Weighted clusters for the mixed-field Ising antiferromagnet on the bilayer Cairo pentagonal lattice, J = (1, 1, 1, 1), g = 4, h = 1

Spins 1/2 with Pauli matrices X, Y, Z sit on the infinite bilayer Cairo pentagonal lattice. Its 2D cell has twelve sites (A1 to A4, B1 to B8), and B7(0,−1) is B7 shifted by (0,−1) cells. Each cell's 26 bonds form four symmetry classes:
class 1, J₁ = 1: A1–B1, A1–B2, A1–B3, A1–B7(0,−1), A2–B4, A2–B5(0,1), A2–B6, A2–B8(1,0), A3–B1(1,0), A3–B2, A3–B3(1,1), A3–B7, A4–B4, A4–B5(−1,0), A4–B6(0,−1), A4–B8 (in a layer, making separate nets)
class 2, J₂ = 1: B1–B7, B2–B3(1,0), B4–B5, B6–B8 (in a layer, making dimers)
class 3, J₃ = 1: A1–A4, A2–A3 (rungs, making dimers)
class 4, J₄ = 1: B1–B8, B2–B4, B3–B5(−1,0), B6–B7 (rungs, making dimers)
H = Σ J ZᵢZⱼ − h Σ Xᵢ − g Σ Zᵢ counts each bond once, with g = 4 and h = 1. Bound the ground-state energy per site, e.

Bounds are rounded outwards (lower ones down, upper ones up). Gaps and percentages come from the printed numbers.

Let z₁, z₂, z₃, z₄ be the means of ⟨ZZ⟩ over each class, x(A), x(B) those of ⟨X⟩ over each letter's sites and m(A), m(B) those of ⟨Z⟩ over each letter's sites. Then e = (4/3)z₁ + (1/3)z₂ + (1/6)z₃ + (1/3)z₄ − (1/3)x(A) − (2/3)x(B) − (4/3)m(A) − (8/3)m(B). A site's X term anticommutes with its half of its bonds plus its Z term, of norm 6.5 at an A site and 6 at a B site. Their squares add, so e ≥ −(1/3)√(1² + 6.5²) − (2/3)√(1² + 6²) ≥ −6.2474.

Any state bounds e from above. These repeat a unit along the given cell vectors, perhaps with commuting or disjoint gates on top, so that interval arithmetic can evaluate them on the infinite lattice.
optimized unit | repeated by | e ≤
twelve unentangled spins | (1,0) (0,1) | −2.5560
twelve spins with 26 commuting gates exp(−iθSᶻSᶻ), one a bond, in local axes | (1,0) (0,1) | −2.5884
one 16-site and one 8-site cluster | (1,0) (0,2) | −2.5818
two 12-site clusters joined by six 4-site gates | (1,1) (1,−1) | −2.6012

For Anderson's cluster bound, spread one cell's total couplings, 16 for z₁, 4 for z₂, 2 for z₃, 4 for z₄, −4 for x(A), −8 for x(B), −16 for m(A) and −32 for m(B), over the matching terms in a cluster, to make an operator W. Averaged over its symmetry copies, ⟨W⟩ = 12e in the ground state, so e ≥ λ/12 for its lowest eigenvalue λ. The weights can be tuned, and other terms added with weights that cancel over equivalent places, since neither changes that average. These are five of 35 clusters tried with tuned weights, each the best trade-off of bound and simplicity in its size range, except II, picked as a weaker contrast:
I, B1 with its four neighbours and two further sites: B1, B7, B8, A1, A3(−1,0), A4, A2(−1,0)
II, a square with four of its ten neighbours: A1, A4, B4, B2, B5, B3(1,0), B1, B8
III, B1 with its four neighbours and four further sites: B1, B7, B8, A1, A3(−1,0), A4, A2(−1,0), B3, B2(−1,0)
IV, a pentagon with six of its twelve neighbours: A1, B1, B7, A3, B2, B6, B8, A2, A4, A1(0,1), A3(−1,0)
V, a square with its eight neighbours: B1, B7, B6, B8, A1, A2, A3, A4, A1(0,1), A2(−1,0), A3(−1,0), A4(0,1)

The table has certified lower bounds on e, with the number of free weights in brackets. The gap is from a row's best bound to the best trial state's energy, relative to that energy's magnitude, 2.6012.
cluster | sites | bonds by class | equal weights | tuned weights | added pair terms | added three-site terms | gap | seconds
I | 7 | 4+1+2+1 | −3.2250 | −2.6609 (7) | −2.6600 (25) | −2.6593 (101) | 2.2% | 1
II | 8 | 4+2+1+3 | −2.8203 | −2.6728 (7) | −2.6719 (24) | −2.6718 (66) | 2.7% | 0.9
III | 9 | 6+2+2+1 | −3.2443 | −2.6478 (11) | −2.6280 (51) | not run | 1.0% | 1
IV | 11 | 8+2+2+2 | −2.9428 | −2.6392 (12) | −2.6263 (86) | not run | 0.96% | 11
V | 12 | 8+2+4+2 | −2.6510 | none free | −2.6277 (8) | not run | 1.0% | 1
On IV, tuned weights close 89% of the gap from −2.9428 and added pair terms 3.8%. The 7 sites of I beat the 8 of II by 0.0125.

Number the sites of I from 1 to 7. Each row's terms share its weight evenly.
for | terms | equal weight | mean in a ground state of that W | tuned weight
z₁ | 1–4, 1–5 | 8 | −0.876 | 11.6
z₁ | 3–6, 3–7 | 8 | −0.676 | 4.4
z₂ | 1–2 | 4 | −0.868 | 4
z₃ | 4–6, 5–7 | 2 | −0.674 | 2
z₄ | 1–3 | 4 | −0.873 | 4
x(A) | 4, 5 | −2 | 0.130 | −2.7
x(A) | 6, 7 | −2 | 0.733 | −1.3
x(B) | 1 | −8/3 | 0.468 | −5.7
x(B) | 2 | −8/3 | 0.188 | −0.1
x(B) | 3 | −8/3 | 0.145 | −2.2
m(A) | 4, 5 | −8 | 0.991 | −11.1
m(A) | 6, 7 | −8 | −0.679 | −4.9
m(B) | 1 | −32/3 | −0.881 | −19.9
m(B) | 2 | −32/3 | 0.982 | −3.7
m(B) | 3 | −32/3 | 0.988 | −8.4
Equal weights let m(B) be −0.881 on site 1 but 0.988 on the equivalent site 3. Tuning gives these two terms the weights −20 and −8.4, and both means become 0.593 in a mixture of the tuned W's lowest states. With these rounded weights, interval Cholesky factorization proves W ≥ −31.9326, so e ≥ −2.6611. The table's −2.6609 comes from a separate certificate, with the weights tuned to seven decimals.

The best lower bound is the table's entry for IV with added pair terms, whose certificate isn't printed. So −2.6263 ≤ e ≤ −2.6012, which is 0.0452 to 0.0703 below the unentangled state's −2.5560. Diagonalizing 12 sites with periods (1,0) (0,1) gives an uncertified −2.6090.
uncertified mean | optimum of cluster IV | best trial state | difference × coefficient in e
z₁ | −0.0174 | 0.0237 | 0.0548
z₂ | 0.4376 | 0.5271 | 0.0298
z₃ | −0.3604 | −0.3850 | −0.0041
z₄ | 0.4240 | 0.5116 | 0.0292
x(A) | 0.7895 | 0.7651 | 0.0081
x(B) | 0.5786 | 0.5699 | 0.0058
m(A) | 0.2282 | 0.2143 | 0.0185
m(B) | 0.7038 | 0.7478 | −0.1173
The last column adds up to 0.0248, which differs from cluster IV's gap of 0.0251 owing to rounding.

Retuning cluster IV, without added terms, at other values of h gives these bounds, beside some of its uncertified means:
h | e ≥ | x(A) | x(B)
0.25 | −2.2441 | 0.25 | 0.42
0.5 | −2.3497 | 0.50 | 0.47
0.75 | −2.4837 | 0.69 | 0.54
1.25 | −2.8081 | 0.81 | 0.64
1.5 | −2.9866 | 0.83 | 0.68
2 | −3.3648 | 0.86 | 0.74
Used as a trial state at another h, the original ground state has energy e + (−(1/3)x(A) − (2/3)x(B))(h − 1), which can't be below that row's bound. Since e ≤ −2.6012, h = 2 gives (1/3)x(A) + (2/3)x(B) ≤ (−3.3648 + 2.6012)/(−1) ≤ 0.764 and h = 0.5 gives (1/3)x(A) + (2/3)x(B) ≥ (−2.3497 + 2.6012)/0.5 ≥ 0.503.